Ternary alloy on the breathing pyrochlore lattice: how to share the energy among clusters

The infinite breathing pyrochlore lattice has sites (0,0,0), (2,2,0), (2,0,2), (0,2,2), repeated with periods (5,5,0), (5,0,5) and (0,5,5), with metric R² = x² + y² + z². Each site holds an atom X, Y or Z. An X or Y has the energy −μ, and a pair of them has V, labelled by its symmetry class and species. Z has no energy.

class | R² | example | pairs per site
1 | 8 | (0,0,0) to (2,2,0) | 3/2
2 | 18 | (−3,−3,0) to (0,0,0) | 3/2

Bound the ground-state energy per site, E₀, for (V₁_XX, V₁_YY, V₁_XY, V₂_XX, V₂_YY, V₂_XY, μ_X, μ_Y) = (5, 2, 1, 2, 1, −2, 3, 1), (3, 1, −2, 3, 3, 2, 3, 2) and (10, −5, 8, 2, 7, 1, 7, 2).

With θ and P the fractions of sites and of ordered pairs that hold those species, the energy per site is E = (3/2)V₁_XX P₁_XX + (3/2)V₁_YY P₁_YY + 3V₁_XY P₁_XY + (3/2)V₂_XX P₂_XX + (3/2)V₂_YY P₂_YY + 3V₂_XY P₂_XY − μ_X θ_X − μ_Y θ_Y. If a cluster's energy ε averages to E over its symmetry images, then E₀ ≥ min ε. Equal shares divide each coefficient by the number of such terms in the cluster. Optimized shares, from a linear program, move weight between terms that are congruent under the lattice's symmetries. Consistent marginals also allow differences of congruent products that are not in H, which average to zero too. Every bound is checked exactly on all states. The clusters need not be nested, and a site's letter also stands for its value.

sites | cluster | terms in θ_X, θ_Y, P₁_XX, P₁_YY, P₁_XY, P₂_XX, P₂_YY, P₂_XY | states up to symmetry
4 | a (−3,0,−3), b (−3,−3,0), c (0,0,0), d (0,2,2) | 4, 4, 1, 1, 2, 3, 3, 6 | 54
5 | a (0,−3,−3), b (−3,0,−3), c (−3,−3,0), d (0,0,0), e (2,2,0) | 5, 5, 1, 1, 2, 6, 6, 12 | 162
7 | a (0,−3,−3), b (−3,0,−3), c (−3,−3,0), d (0,0,0), e (2,2,0), f (2,0,2), g (0,2,2) | 7, 7, 6, 6, 12, 6, 6, 12 | 495

For (5, 2, 1, 2, 1, −2, 3, 1), take species Y where 2x + y ≡ 1, 4 mod 10; species X for 0, 7; otherwise species Z (8-site cell). Its moments (θ_X, θ_Y, P₁_XX, P₁_YY, P₁_XY, P₂_XX, P₂_YY, P₂_XY) are (1/4, 1/4, 0, 0, 1/12, 1/12, 1/12, 1/6), so E₀ ≤ −11/8. The table gives a lowest state of each cluster under equal shares, and its lower bounds. Gaps, in brackets, are relative to the ordering energy (a uniformly random configuration’s energy minus this one’s), 11/8. Consistent marginals gain nothing over optimized shares on these clusters.

sites | lowest state | equal | optimized
4 | XXYZ | −11/4 (100%) | −11/6 (33%)
5 | XXYYZ | −57/20 (107%) | −7/4 (27%)
7 | XXYYZZX | −18/7 (87%) | −11/8

So E₀ = −11/8. On 4 sites equal shares pick XXYZ, which, averaged over the cluster's symmetries, gives ⟨aˣ⟩ = 1 but ⟨dˣ⟩ = 0 (aˣ is 1 if a holds X, and otherwise 0), although these are congruent.

For (3, 1, −2, 3, 3, 2, 3, 2), take species Y where x + y ≡ 4 mod 5; species X for 0; otherwise species Z (4-site cell). Its moments are (1/4, 1/4, 0, 0, 1/12, 0, 0, 1/12), so E₀ ≤ −5/4. Gaps, in brackets, are relative to the ordering energy, 5/4. Consistent marginals gain nothing over optimized shares on these clusters.

sites | lowest state | equal | optimized
4 | ZZXY | −17/4 (240%) | −8/3 (113%)
5 | ZZXYX | −41/10 (228%) | −19/8 (90%)
7 | ZZZXXYY | −17/7 (94%) | −5/4

So E₀ = −5/4. On 4 sites equal shares pick ZZXY, which gives ⟨aʸ⟩ = 0 but ⟨dʸ⟩ = 1.

For (10, −5, 8, 2, 7, 1, 7, 2), take species X where x − z ≡ 2 mod 10; species Z for 0, 8; otherwise species Y (8-site cell). Its moments are (1/8, 1/2, 0, 1/2, 0, 0, 1/6, 1/12), so E₀ ≤ −29/8. Gaps, in brackets, are relative to the ordering energy, 7/3 + 29/8 = 143/24. Consistent marginals gain nothing over optimized shares on these clusters.

sites | lowest state | equal | optimized
4 | XXYY | −10 (107%) | −5 (23%)
5 | XXXYY | −41/4 (111%) | −35/8 (13%)
7 | ZXXYYYY | −135/14 (101%) | −29/8

So E₀ = −29/8.

The linear programs for the two largest clusters took 0.08 s on 5 sites and 0.2 s on 7 sites.